Three-index conditions on a few orbitals: LiBH₂, (6e, 10o)

The model geometry is planar C2v, with these bond lengths in Å: Li–B 2.19; each B–H 1.23. Angle: H1–B–H2 109°. H is the Coulomb Hamiltonian of 6 electrons in the 10 natural orbitals of a ¹A₁ CASSCF/6-31G solution, with 2 inner orbitals (2 a₁) kept full. This finite model is defined by its integrals in double precision, and its lower bounds say nothing about the continuum.

Orbitals (C2v labels; main atomic weights; outer means beyond the valence shells):
1 (a₁): σ(B–H); H 1s 51%, B 2s 30%
2 (b₂): σ(B–H); H 1s 51%, B 2p 49%
3 (a₁): σ(Li–B); B 2p 44%, B 2s 28%
4 (b₁): B 2pπ
5 (a₁): σ*(Li–B); Li 2s 52%, B 2p 13%, non-valence 14%
6 (b₂): σ*(B–H); H 1s 48%, B 2p 48%
7 (a₁): σ*(B–H); H 1s 48%, B 2s 28%
8 (b₂), 9 (a₁): outer
10 (b₁): π*(Li–B); Li 2p 64%, B 2p 15%, non-valence 21%

The determinant Φ with occupations |2220000000⟩ lies at −33.1983 hartree. E is H's lowest singlet eigenvalue, in millihartree (mEh) from there, and −E will be called the correlation energy. On which orbitals must T1 and T2′ be imposed to mend the DQG lower bound?

Energy bounds are rounded outwards (lower ones down, upper ones up). The gaps and percentages that follow come from the printed numbers.

⟨H⟩ is linear in the one- and two-electron density matrices (the moments), so its minimum under conditions that every state obeys is a lower bound, here certified in interval arithmetic. The minimizing moments are called the optimum. With annihilators a, occupations n = a†a and their total N, ⟨B†B⟩ ≥ 0 for any linear combination B of monomials aa (D), a†a† (Q) or a†a (G). For aaa (T1) or a†aa (T2), the three-electron terms cancel in ⟨B†B + BB†⟩ ≥ 0. T2′ is ⟨B†B + CC†⟩ ≥ 0, where C is of type a†aa and B adds single annihilators to it. The moments are spin-invariant, and obey the sum rules ⟨X(N − 6)⟩ = ⟨XS_z⟩ = 0 for X = 1 or a†a.

Full CI (1,338 ¹A₁ functions) gives a state Ψ with the leading weights |2220000000⟩ 0.938, |2202000000⟩ 0.015, |2200200000⟩ 0.013, |1120011000⟩ 0.0061, |2020020000⟩ 0.0038, |2110110000⟩ 0.0032 and occupations 1.972, 1.969, 1.931, 0.035, 0.035, 0.022, 0.020, 0.008, 0.006, 0.003. Ψ proves E ≤ −73.359 and is numerically exact, so a lower bound's gap to that is its own slack. DQG gives E ≥ −86.81 in 0.5 s, a gap of 13.451 mEh, or 18% of the correlation energy.

Restricted to k orbitals, T1 and T2′ are matrices with one row for each operator, or k(2k² − k + 1) spin-adapted rows. The DQG optimum, with (uncertified) occupations 1.964, 1.961, 1.907, 0.051, 0.041, 0.027, 0.025, 0.010, 0.007, 0.006, violates them by over 10⁻⁵ on 3 of the 45 pairs, 40 of the 120 triples and 146 of the 210 quadruples of orbitals. An eigenvalue is the least value of a condition's mean square over B with coefficients of norm 1. Each line below adds the conditions on one of the most violated sets to DQG, or on all sets of a size at once, as separate matrices.
orbitals | rows | lowest eigenvalue | E ≥ | DQG gap closed
{2,5} | 14 | −0.0014 | −86.80 | 0.1%
{1,6} | 14 | −0.00066 | −86.81 | 0%
{2,4,6} | 48 | −0.0040 | −86.66 | 1.1%
{1,2,3} | 48 | −0.0038 | −86.59 | 1.6%
{1,3,6} | 48 | −0.0036 | −86.67 | 1.0%
{1,2,3,4} | 116 | −0.0065 | −86.45 | 2.7%
{2,4,6,8} | 116 | −0.0058 | −86.55 | 1.9%
{1,3,5,7} | 116 | −0.0052 | −86.17 | 4.8%
{1,2,3,5} | 116 | −0.0046 | −86.58 | 1.7%
all pairs | 630 | – | −86.80 | 0.1%
all triples | 5760 | – | −85.96 | 6.3%

Now grow the best of those quadruples, 1 [σ(B–H)], 3 [σ(Li–B)], 5 [σ*(Li–B)] and 7 [σ*(B–H)], by adding each time the orbital that exposes the lowest eigenvalue. The DQG optimum violates T2′ on the set. Take B₁ = a†₁↓a₇↑a₃↑ and B₂ = a†₃↓a₇↑a₁↑ (braces are anticommutators).
rounded mean of | Ψ | DQG
{B₁†, B₁} = (1−n₁↓)n₃↑n₇↑ + n₁↓(1−n₃↑)(1−n₇↑) = n₁↓ − n₁↓n₃↑ − n₁↓n₇↑ + n₃↑n₇↑ | 0.0364 | 0.0405
{B₂†, B₂} = n₁↑(1−n₃↓)n₇↑ + (1−n₁↑)n₃↓(1−n₇↑) | 0.0063 | 0.0007
{B₁†, B₂} = −[n₇↑ + (1−n₇↑)]a†₃↑a†₃↓a₁↓a₁↑ = −a†₃↑a†₃↓a₁↓a₁↑ | −0.0045 | −0.0078
In the last column the cross term's size exceeds the Cauchy–Schwarz limit √(0.0405×0.0007) = 0.0053. For B = B₁ + 4B₂, ⟨B†B + BB†⟩ = 0.0405 + 16×0.0007 − 8×0.0078 = −0.0107, against 0.1012 in Ψ. With 116 rows on {1,3,5,7} (0.5 s), E ≥ −86.17: 4.8% of the DQG gap is closed.

Adding orbital 2, 4, 6, 8, 9 or 10 would expose an eigenvalue of −0.0049, −0.0040, −0.0041, −0.00075, −0.0019 or −0.00042, so 2 [σ(B–H)] is next. The previous optimum violates T2′ on the enlarged set. Take B₁ = a†₁↓a₃↑a₂↑, B₂ = a†₂↓a₃↑a₁↑ and B₃ = a†₃↓a₃↑a₂↑.
rounded mean of | Ψ | optimum
{B₁†, B₁} = (1−n₁↓)n₂↑n₃↑ + n₁↓(1−n₂↑)(1−n₃↑) = n₁↓ − n₁↓n₂↑ − n₁↓n₃↑ + n₂↑n₃↑ | 0.0082 | 0.0075
{B₂†, B₂} = n₁↑(1−n₂↓)n₃↑ + (1−n₁↑)n₂↓(1−n₃↑) | 0.0092 | 0.0051
{B₃†, B₃} = n₂↑n₃↑(1−n₃↓) + (1−n₂↑)(1−n₃↑)n₃↓ | 0.0034 | 0.0028
{B₁†, B₂} = −[n₃↑ + (1−n₃↑)]a†₂↑a†₂↓a₁↓a₁↑ = −a†₂↑a†₂↓a₁↓a₁↑ | −0.0051 | −0.0046
{B₁†, B₃} = −[n₂↑n₃↑ − (1−n₂↑)(1−n₃↑)]a†₃↓a₁↓ = (1 − n₂↑ − n₃↑)a†₃↓a₁↓ | 0.0000 | −0.0037
{B₂†, B₃} = −[n₃↑ + (1−n₃↑)]a†₁↑a†₃↓a₂↓a₂↑ = −a†₁↑a†₃↓a₂↓a₂↑ | 0.0002 | −0.0023
For B = B₁ + B₂ + B₃, the last column gives ⟨B†B + BB†⟩ = 0.0075 + 0.0051 + 0.0028 − 2×0.0046 − 2×0.0037 − 2×0.0023 = −0.0058, against 0.0110 in Ψ. With 230 rows on {1,2,3,5,7} (0.5 s), E ≥ −85.56: 9.3% of the DQG gap is closed.

Adding orbital 4, 6, 8, 9 or 10 would expose an eigenvalue of −0.0079, −0.0081, −0.0011, −0.0019 or −0.00078, so 6 [σ*(B–H)] is next. The previous optimum violates T2′ on the enlarged set. Take B₁ = a†₆↓a₅↑a₂↑ and B₂ = a†₅↓a₆↑a₂↑.
rounded mean of | Ψ | optimum
{B₁†, B₁} = n₂↑n₅↑(1−n₆↓) + (1−n₂↑)(1−n₅↑)n₆↓ = n₆↓ + n₂↑n₅↑ − n₂↑n₆↓ − n₅↑n₆↓ | 0.0201 | 0.0238
{B₂†, B₂} = n₂↑(1−n₅↓)n₆↑ + (1−n₂↑)n₅↓(1−n₆↑) | 0.0035 | 0.0014
{B₁†, B₂} = −[n₂↑ + (1−n₂↑)]a†₅↑a†₅↓a₆↓a₆↑ = −a†₅↑a†₅↓a₆↓a₆↑ | −0.0030 | −0.0070
In the last column the cross term's size exceeds the Cauchy–Schwarz limit √(0.0238×0.0014) = 0.0058. For B = B₁ + 3B₂, ⟨B†B + BB†⟩ = 0.0238 + 9×0.0014 − 6×0.0070 = −0.0056, against 0.0336 in Ψ. With 402 rows on {1,2,3,5,6,7} (0.9 s), E ≥ −81.94: 36% of the DQG gap is closed.

Adding orbital 4, 8, 9 or 10 would expose an eigenvalue of −0.0056, −0.0034, −0.0025 or −0.0019, so 4 [B 2pπ] is next. The previous optimum violates T1 on the enlarged set. Take B₁ = a₅↓a₅↑a₄↑, B₂ = a₄↑a₁↓a₁↑, B₃ = a₄↑a₃↓a₃↑ and B₄ = a₄↑a₃↓a₁↑.
rounded mean of | Ψ | optimum
{B₁†, B₁} = n₄↑n₅↑n₅↓ + (1−n₄↑)(1−n₅↑)(1−n₅↓) = 1 − n₄↑ − n₅↑ − n₅↓ + n₄↑n₅↑ + n₄↑n₅↓ + n₅↑n₅↓ | 0.96130 | 0.95623
{B₂†, B₂} = n₁↑n₁↓n₄↑ + (1−n₁↑)(1−n₁↓)(1−n₄↑) | 0.02059 | 0.02442
{B₃†, B₃} = n₃↑n₃↓n₄↑ + (1−n₃↑)(1−n₃↓)(1−n₄↑) | 0.01538 | 0.01633
{B₄†, B₄} = n₁↑n₃↓n₄↑ + (1−n₁↑)(1−n₃↓)(1−n₄↑) | 0.00211 | 0.00388
{B₁†, B₂} = [n₄↑ + (1−n₄↑)]a†₅↑a†₅↓a₁↓a₁↑ = a†₅↑a†₅↓a₁↓a₁↑ | −0.00437 | −0.00396
{B₁†, B₃} = [n₄↑ + (1−n₄↑)]a†₅↑a†₅↓a₃↓a₃↑ = a†₅↑a†₅↓a₃↓a₃↑ | −0.11297 | −0.11711
{B₁†, B₄} = [n₄↑ + (1−n₄↑)]a†₅↑a†₅↓a₃↓a₁↑ = a†₅↑a†₅↓a₃↓a₁↑ | 0.00561 | 0.00561
{B₂†, B₃} = [n₄↑ + (1−n₄↑)]a†₁↑a†₁↓a₃↓a₃↑ = a†₁↑a†₁↓a₃↓a₃↑ | 0.00449 | 0.00647
{B₂†, B₄} = [n₁↑n₄↑ − (1−n₁↑)(1−n₄↑)]a†₁↓a₃↓ = −(1 − n₁↑ − n₄↑)a†₁↓a₃↓ | −0.00182 | −0.00108
{B₃†, B₄} = [n₃↓n₄↑ − (1−n₃↓)(1−n₄↑)]a†₃↑a₁↑ = −(1 − n₃↓ − n₄↑)a†₃↑a₁↑ | −0.00161 | −0.00266
For B = B₁ − 2B₂ + 8B₃ + 3B₄, the last column gives ⟨B†B + BB†⟩ = 0.95623 + 4×0.02442 + 64×0.01633 + 9×0.00388 + 4×0.00396 − 16×0.11711 + 6×0.00561 − 32×0.00647 + 12×0.00108 − 48×0.00266 = −0.01207, against 0.09147 in Ψ. With 644 rows on {1,2,3,4,5,6,7} (1.1 s), E ≥ −80.78: 45% of the DQG gap is closed.

Adding orbital 8, 9 or 10 would expose an eigenvalue of −0.0041, −0.0028 or −0.0048, so 10 [π*(Li–B)] is next. The previous optimum violates T2′ on the enlarged set. For B = a†₁₀↓a₇↑a₄↑, {B†, B} = n₄↑n₇↑(1−n₁₀↓) + (1−n₄↑)(1−n₇↑)n₁₀↓ = n₁₀↓ + n₄↑n₇↑ − n₄↑n₁₀↓ − n₇↑n₁₀↓ has the mean 0.0004 in Ψ, but −0.0007 in that optimum. With 968 rows on {1,2,3,4,5,6,7,10} (1.9 s), E ≥ −79.29: 56% of the DQG gap is closed.

Adding orbital 8 or 9 would expose an eigenvalue of −0.0039 or −0.0029, so 8 [outer] is next. The previous optimum violates T2′ on the enlarged set. Take B₁ = a†₆↓a₄↑a₂↓, B₂ = a†₈↓a₄↑a₂↓, B₃ = a†₄↓a₆↑a₂↓ and B₄ = a†₄↓a₈↑a₂↓.
rounded mean of | Ψ | optimum
{B₁†, B₁} = n₂↓n₄↑(1−n₆↓) + (1−n₂↓)(1−n₄↑)n₆↓ = n₆↓ + n₂↓n₄↑ − n₂↓n₆↓ − n₄↑n₆↓ | 0.0250 | 0.0272
{B₂†, B₂} = n₂↓n₄↑(1−n₈↓) + (1−n₂↓)(1−n₄↑)n₈↓ | 0.0200 | 0.0227
{B₃†, B₃} = n₂↓(1−n₄↓)n₆↑ + (1−n₂↓)n₄↓(1−n₆↑) | 0.0051 | 0.0046
{B₄†, B₄} = n₂↓(1−n₄↓)n₈↑ + (1−n₂↓)n₄↓(1−n₈↑) | 0.0024 | 0.0021
{B₁†, B₂} = −[n₂↓n₄↑ − (1−n₂↓)(1−n₄↑)]a†₈↓a₆↓ = (1 − n₂↓ − n₄↑)a†₈↓a₆↓ | −0.0010 | −0.0015
{B₁†, B₃} = −[n₂↓ + (1−n₂↓)]a†₄↑a†₄↓a₆↓a₆↑ = −a†₄↑a†₄↓a₆↓a₆↑ | −0.0038 | −0.0044
{B₁†, B₄} = [n₂↓ + (1−n₂↓)]a†₄↑a†₄↓a₈↑a₆↓ = a†₄↑a†₄↓a₈↑a₆↓ | −0.0007 | −0.0037
{B₂†, B₃} = −[n₂↓ + (1−n₂↓)]a†₄↑a†₄↓a₈↓a₆↑ = −a†₄↑a†₄↓a₈↓a₆↑ | −0.0007 | −0.0037
{B₂†, B₄} = −[n₂↓ + (1−n₂↓)]a†₄↑a†₄↓a₈↓a₈↑ = −a†₄↑a†₄↓a₈↓a₈↑ | −0.0013 | −0.0039
{B₃†, B₄} = [n₂↓(1−n₄↓) − (1−n₂↓)n₄↓]a†₆↑a₈↑ = (n₂↓ − n₄↓)a†₆↑a₈↑ | −0.0008 | −0.0018
For B = B₁ + B₂ + 2B₃ + 3B₄, the last column gives ⟨B†B + BB†⟩ = 0.0272 + 0.0227 + 4×0.0046 + 9×0.0021 − 2×0.0015 − 4×0.0044 − 6×0.0037 − 4×0.0037 − 6×0.0039 − 12×0.0018 = −0.0154, against 0.0454 in Ψ. With 1,386 rows on {1,2,3,4,5,6,7,8,10} (4.0 s), E ≥ −76.88: 74% of the DQG gap is closed.

Orbital 9 [outer] comes last. With 1,910 rows on {1,2,3,4,5,6,7,8,9,10} (10 s), E ≥ −73.691: 98% of the DQG gap is closed, and 0.332 mEh (0.45% of the correlation energy) is left.

Leaving one orbital out loses part of the full gain, from DQG to T1 and T2′ on all orbitals:
orbital | occupation in Ψ | E ≥ | share of the full gain lost
1 [σ(B–H)] | 1.972 | −82.32 | 66%
2 [σ(B–H)] | 1.969 | −80.74 | 54%
3 [σ(Li–B)] | 1.931 | −81.00 | 56%
4 [B 2pπ] | 0.035 | −76.18 | 19%
5 [σ*(Li–B)] | 0.035 | −79.55 | 45%
6 [σ*(B–H)] | 0.022 | −80.79 | 54%
7 [σ*(B–H)] | 0.020 | −80.36 | 51%
8 [outer] | 0.008 | −77.36 | 28%
9 [outer] | 0.006 | −76.88 | 24%
10 [π*(Li–B)] | 0.003 | −75.36 | 13%

So 8 of the 10 orbitals, with 51% of the rows, bring 57% of what all 10 gain.